The transverse-field Ising model on a 7-site fragment of the face-centred cubic lattice, at Γ = 1

With Pauli matrices on 7 sites, H = C − Γ Σ Xᵢ and C = Σ J ZᵢZⱼ over 11 bonds:
J = 2 on 3–4, 3–6
J = 1 on 2–3, 2–6, 6–7
J = −1 on 1–2, 2–5, 3–5, 4–6, 5–6, 5–7
Bound the lowest energy E₀.

Bounds are rounded outwards (lower ones down, upper ones up), and the values g(b) are rounded down before they are summed. Errors come from the printed bounds.

C is least, −9, in 2 configurations, such as {4,6} down, which frustrates 2–3, 5–6. So −9 − 7×1 = −16 ≤ E₀ ≤ −9. Give each site half of its bonds' energy, of size at most ½Σ|J|. Xᵢ anticommutes with that, so E₀ ≥ −√(1² + 0.5²) − √(1² + 1²) − √(1² + 1.5²) − 2×√(1² + 2²) − 2×√(1² + 3²) ≥ −15.132. That ignores frustration. Sharing out only 0.45C, and bounding the rest by C's minimum, E₀ ≥ −0.55×9 − √(1² + 0.225²) − √(1² + 0.45²) − √(1² + 0.675²) − 2×√(1² + 0.9²) − 2×√(1² + 1.35²) ≥ −14.329.

No off-diagonal element is positive, so E₀ ≥ min Hψ/ψ over configurations, for any ψ > 0 (Barta). Take ψ = r^(C/2) with r = 0.72. If flipping site i raises C by 2bᵢ, then Hψ/ψ = Σ g(bᵢ) with g(b) = −b/2 − 0.72ᵇ, which is at least −3.14 at b = 6, −2.269 at 4, −1.874 at 3, −1.519 at 2, −1.22 at 1, −1 at 0, −0.889 at −1, −0.93 at −2, −1.18 at −3, −1.722 at −4, −4.179 at −6. The worst configuration at each value of C:
C | configurations | down spins of the worst | Hψ/ψ
−9 | 2 | {4,6} | 2g(4) + g(3) + 3g(2) + g(1) ≥ −12.189
−7 | 8 | {1,4,6} | 2g(4) + g(3) + 2g(2) + g(0) + g(−1) ≥ −11.339
−5 | 12 | {2,4,6} | g(6) + g(3) + 2g(2) + g(0) + g(−1) + g(−2) ≥ −10.871
−3 | 16 | {1,4,5,6} | g(6) + g(3) + g(2) + g(0) + g(−1) + 2g(−2) ≥ −10.282
−1 | 26 | {1,3,5} | g(6) + g(3) + g(0) + g(−1) + 3g(−2) ≥ −9.693
1 | 28 | {1,2,4,5} | g(4) + 2g(1) + g(0) + 2g(−2) + g(−4) ≥ −9.291
3 | 18 | {1,2,5} | g(4) + g(1) + g(−1) + 3g(−2) + g(−4) ≥ −8.89
5 | 8 | {1,2,3,4,6} | g(2) + g(1) + g(−1) + 3g(−2) + g(−6) ≥ −10.597
7 | 4 | {4,5} | 2g(1) + 3g(−2) + g(−4) + g(−6) ≥ −11.131
9 | 4 | {5} | g(1) + g(−1) + 2g(−2) + 2g(−4) + g(−6) ≥ −11.592
11 | 2 | {1,5} | 2g(−1) + g(−2) + 3g(−4) + g(−6) ≥ −12.053
So Barta's bound is E₀ ≥ −12.189.

The eigenvector certifies −10.82112 ≤ E₀ ≤ −10.82111. It has mean X ≈ 0.56, and weight ≈ 0.47 on the 2 minima of C. Optimized Barta and Rayleigh bounds, with sizes counted after symmetry, and errors from that upper end relative to the 1.82111 that it gains below −9:
  log ψ ∝ C (1 parameter): −12.177 (74%) and −10.605 (12%)
  a weight per bond (11 parameters): −11.224 (22%) and −10.739 (4.5%)
  + ZᵢZⱼ at distance 2 (19 parameters): −10.947 (6.9%) and −10.808 (0.72%)
  + all ZᵢZⱼ (21 parameters): −10.923 (5.6%) and −10.809 (0.66%)
  + any function of each bᵢ (32 parameters, 0.1 s): −10.879 (3.2%) and −10.8151 (0.33%)
Minimizing ⟨H⟩ subject only to ⟨O†O⟩ ≥ 0 needs no enumeration. It gives −11.076 (14%; 70 moments) with O spanned by 1 and single Paulis, −11.076 (14%; 144 moments) with bond ZZ too and −10.8228 (0.093%; 686 moments, 0.4 s) with all bond strings.

The two simple lower bounds at other fields, each retuned, with wC shared out among the sites and the rest bounded by C's minimum:
Γ | w | anticommutation ≥ | r | Barta ≥ | E₀ ≤
0.25 | 0.1 | −10.34 | 0.542 | −9.44 | −9.10
3 | 1 | −25.26 | 0.8626 | −23.54 | −22.36
10 | 1 | −71.46 | 0.9525 | −70.86 | −70.41